Casimir bounds for V₇ as a 7-site fragment of the square lattice

All 7 sites are V⁴⁺ (s = 1/2). H = Σ J Sᵢ·Sⱼ over 8 bonds (model values, cm⁻¹):
J = 100 on 2–5, 6–7
J = 60 on 3–4, 3–6, 4–7
J = 20 on 1–2, 2–3, 5–6
Bound E₀, the lowest of its 128 energies, by splitting H into solvable pieces.

Bounds are rounded outwards (lower ones down, upper ones up). Gaps, the slack and its shares come from the printed numbers.

If H is a sum of pieces, E₀ is at least the sum of their lowest eigenvalues. S(A) sums the spins on the sites A, so S(A)² = Σ s(s+1) + 2Σ Sᵢ·Sⱼ. Two such spins of sizes a and b, coupled to c (written a ⊗ b → c), have S(A)·S(B) = [c(c+1) − a(a+1) − b(b+1)]/2.

Minimizing each bond, E₀ ≥ −3×20×(1/2)×(1/2 + 1) − 2×100×(1/2)×(1/2 + 1) − 3×60×(1/2)×(1/2 + 1) = −330. That would need S₂·S(1,3,5) = −3×0.75 = −2.25, below its minimum −1.25.

A star is a site with some of its neighbours. A linear program shares the couplings among stars:
  20 S₂·S(1,3,5) ≥ −20×(1/2)×(3/2 + 1) = −25
  60 S₄·S(3,7) ≥ −60×(1/2)×(1 + 1) = −60
  20 S₅·S(2,6) ≥ −20×(1/2)×(1 + 1) = −20
  60 S₆·S(3,7) ≥ −60×(1/2)×(1 + 1) = −60
  60 S₂·S₅ ≥ −60×(1/2)×(1/2 + 1) = −45
  40 S₆·S₇ ≥ −40×(1/2)×(1/2 + 1) = −30
Pairs in several pieces get their full J: 60 + 2×20 = 100 on 2–5; 60 + 40 = 100 on 6–7. So E₀ ≥ −25 − 60 − 20 − 60 − 45 − 30 = −240. Bicliques such as S(2,6)·S(3,5) gain nothing.

Any state's mean energy bounds E₀ from above. A collinear state with 2, 4, 6 down satisfies every bond and gives −2×25 − 3×15 − 3×5 = −110. In a coupled state Sᵢ acts as gᵢS(A) (projection theorem), with g = 1 at first. Joining A to B adds the energy K times the product S(A)·S(B), where K = Σ J gᵢgⱼ over the bonds between them:
  Align S(3,7) to 1: g = 1/2.
  Align S(4,6) to 1: g = 1/2.
  S₂ with S₅, 1/2 ⊗ 1/2 → 0: product (0 − 0.75 − 0.75)/2 = −0.75, K = 100, energy −75.
  S(3,7) with S(4,6), 1 ⊗ 1 → 0: product (0 − 2 − 2)/2 = −2, K = 3×60×(1/2)×(1/2) + 100×(1/2)×(1/2) = 70, energy −140.
So E₀ ≤ −75 − 140 = −215, with S = 1/2 carried by S₁.

method | certified E₀ | relative gap to −219.3335
8 bonds | ≥ −330.00 | 50%
+ 15 stars | ≥ −240.00 | 9.4%
+ 2 bicliques | ≥ −240.00 | 9.4%
+ mixtures of S(A)², S(B)², S(A)·S(B) (<0.1 s) | ≥ −240.00 | 9.4%
SDP, ⟨O†O⟩ ≥ 0 for O linear in the spins (21 moments, <0.1 s) | ≥ −330.01 | 50%
SDP, O quadratic (126 moments, <0.1 s) | ≥ −219.3367 | 0.0015%
collinear | ≤ −110.00 | 50%
coupled | ≤ −215.00 | 2.0%
diagonalization (blocks ≤ 14, <0.1 s) | −219.3336 to −219.3335 | 0

Uncertified ⟨Sᵢ·Sⱼ⟩ in the ground state (coupled state in brackets): −0.087 (0.000) on 1–2, −0.076 (0.000) on 2–3, −0.732 (−0.750) on 2–5, −0.590 (−0.500) on 3–4, −0.388 (−0.500) on 3–6, −0.393 (−0.500) on 4–7, −0.069 (0.000) on 5–6, −0.592 (−0.500) on 6–7. The last split's slack, −219.3335 + 240 = 20.6665, divides among its pieces by how far their means in that state (from unrounded correlations) exceed their minima:
piece | mean | minimum | share
20 S₂·S(1,3,5) | −17.9 | −25 | 34%
40 S₆·S₇ | −23.7 | −30 | 30%
20 S₅·S(2,6) | −16.0 | −20 | 19%
60 S₆·S(3,7) | −58.8 | −60 | 6%
60 S₂·S₅ | −43.95 | −45 | 5%
60 S₄·S(3,7) | −59.0 | −60 | 5%
Rounding makes the shares total 99%.

Diagonalization finds S = 1/2 for the ground state. It puts other total spins, led by 3/2, above −154.46, so at least 64.8735 cm⁻¹ higher.